Magnetization curves of an Ising model on the centred rectangular lattice, with J₁, J₂ and J₃

The infinite centred rectangular lattice consists of the integer points (x, y) with x + y even, with metric R² = x² + 2y². Each site has a spin σ = ±1, and H = Σ J σᵢσⱼ, counting each pair once, with couplings labelled by symmetry class.

class | R² | example | pairs per site
1 | 3 | (0,0) to (1,1) | 2
2 | 4 | (0,0) to (2,0) | 1
3 | 8 | (0,0) to (0,2) | 1

Bound the least energy per site E₀ at each magnetization M from 0 to 1, for (J₁, J₂, J₃) = (4, 1, 2), (6, 5, 1), (5, 2, 2), (20, 13, −1) and (4, −1, 1).

With spatial averages M = ⟨σ⟩ and C = ⟨σᵢσⱼ⟩, the energy per site is E = 2J₁C₁ + J₂C₂ + J₃C₃. An inequality that holds in every state of a small cluster can be averaged over all the cluster's symmetry images. That makes it a linear constraint on these moments in any configuration, periodic or not. Below, a, b, c, … are the values on a cluster's sites, in order, and brackets give the classes of their pairs. Coexisting domains of two structures attain the chord between their points (M, E). Kanamori's method proves a chord to be E₀ by writing E minus the chord as a sum of nonnegative terms.

For (4, 1, 2), E = 8C₁ + C₂ + 2C₃. A search of periodic cells suggests these structures, with moments (M, C₁, C₂, C₃):
I: σ = −1 only where x ≡ 0 mod 2 (2-site cell); (0, −1, 1, 1); E = −5
II: σ = −1 only where y ≡ 0 mod 3 (3-site cell); (1/3, −1/3, 1, −1/3); E = −7/3
III: σ = −1 only at (0,0), with periods (2,2), (2,−2) (4-site cell); (1/2, 0, 0, 0); E = 0
IV: σ = +1 everywhere; (1, 1, 1, 1); E = 11

On the rhombus a (1,−1), b (0,0), c (2,0), d (1,1) [ab, ac, bd, cd in class 1; bc in 2; ad in 3], ⟨(a+b+c+d−1)²⟩ = 5 − 8M + 8C₁ + 2C₂ + 2C₃ ≥ 1, as the sum is odd, so L₁ = 2 − 4M + 4C₁ + C₂ + C₃ ≥ 0.
Chord I–II is exact, as E − (8M − 5) = 2L₁ + (1 − C₂) ≥ 0.
On (0,0), (0,2) [in class 3], L₂ = ⟨(1−a)(1−b)⟩ = 1 − 2M + C₃ ≥ 0.
On (0,0), (1,1) [in class 1], L₃ = ⟨(1−a)(1−b)⟩ = 1 − 2M + C₁ ≥ 0.
Chord II–III is exact, as E − (14M − 7) = L₁ + L₂ + 4L₃ ≥ 0.
On (0,0), (2,0) [in class 2], L₄ = ⟨(1−a)(1−b)⟩ = 1 − 2M + C₂ ≥ 0.
Chord III–IV is exact, as E − (22M − 11) = 2L₂ + 8L₃ + L₄ ≥ 0.

So in a field, with energy E − hM, M = 0 for 0 < h < 8, M = 1/3 for 8 < h < 14, M = 1/2 for 14 < h < 22 and M = 1 for h > 22. A linear program at fixed M also bounds E₀, starting from the range that the one-site moment leaves each term alone (Fréchet's inequalities). The table gives its bound at the M of I, II and III as larger clusters are admitted, and the worst gap there, relative to the 5 by which I beats a random arrangement with the same M, which has E = 0.

M | 0 | 1/3 | 1/2 | gap
each term alone (Fréchet) | −11 | −11/3 | 0 | 120%
plus L on ≤ 4 sites | −5 | −7/3 | 0 | 0

For (6, 5, 1), E = 12C₁ + 5C₂ + C₃. The candidates are:
I: M = 0, E = −6
V: σ = −1 only where x ≡ 0 mod 3 (3-site cell); (1/3, −1/3, −1/3, 1); E = −14/3
III: M = 1/2, E = 0
IV: M = 1, E = 18

On the triangle a (0,0), b (2,0), c (1,1) [ac, bc in 1; ab in 2], (a+b+c)² ≥ 1 gives L₅ = 1 + 2C₁ + C₂ ≥ 0.
Chord I–V is exact, as E − (4M − 6) = L₁ + 4L₅ ≥ 0.
Chord V–III is exact, as E − (28M − 14) = L₁ + 8L₃ + 4L₄ ≥ 0.
Chord III–IV is exact, as E − (36M − 18) = L₂ + 12L₃ + 5L₄ ≥ 0.
So M = 0 for 0 < h < 4, M = 1/3 for 4 < h < 28, M = 1/2 for 28 < h < 36 and M = 1 for h > 36. At M = 1/3 the linear program's bound, with Fréchet's inequalities always kept, drops from −14/3 to −6 without L₁. No other single L matters there.

For (5, 2, 2), E = 10C₁ + 2C₂ + 2C₃. The candidates are:
I: M = 0, E = −6
III: M = 1/2, E = 0
IV: M = 1, E = 14

Chord I–III is exact, as E − (12M − 6) = 2L₁ + 2L₃ ≥ 0.
Chord III–IV is exact, as E − (28M − 14) = 2L₂ + 10L₃ + 2L₄ ≥ 0.
So M = 0 for 0 < h < 12, M = 1/2 for 12 < h < 28 and M = 1 for h > 28. At M = 0 the linear program's bound drops from −6 to −10 without L₁. No other single L matters there.

For (20, 13, −1), E = 40C₁ + 13C₂ − C₃. The candidates are:
I: M = 0, E = −28
V: M = 1/3, E = −56/3
IV: M = 1, E = 52

Chord I–V is exact, as E − (28M − 28) = 14L₃ + 13L₅ + (1 − C₃) ≥ 0.
Chord V–IV is exact, as E − (106M − 54) = 40L₃ + 13L₄ + (1 − C₃) ≥ 0.
So M = 0 for 0 < h < 28, M = 1/3 for 28 < h < 106 and M = 1 for h > 106. At M = 0 the linear program's bound drops from −28 to −34 without L₅. No other single L matters there.

For (4, −1, 1), E = 8C₁ − C₂ + C₃. The candidates are:
I: M = 0, E = −8
II: M = 1/3, E = −4
IV: M = 1, E = 8

Chord I–II is exact, as E − (12M − 8) = L₁ + 4L₃ + 2(1 − C₂) ≥ 0.
Chord II–IV is exact, as E − (18M − 10) = L₂ + 8L₃ + (1 − C₂) ≥ 0.
So M = 0 for 0 < h < 12, M = 1/3 for 12 < h < 18 and M = 1 for h > 18. At M = 0 the linear program's bound drops from −8 to −10 without L₁. No other single L matters there.

The searches whose results were kept took under 0.01 s, with candidate clusters and inequalities already listed.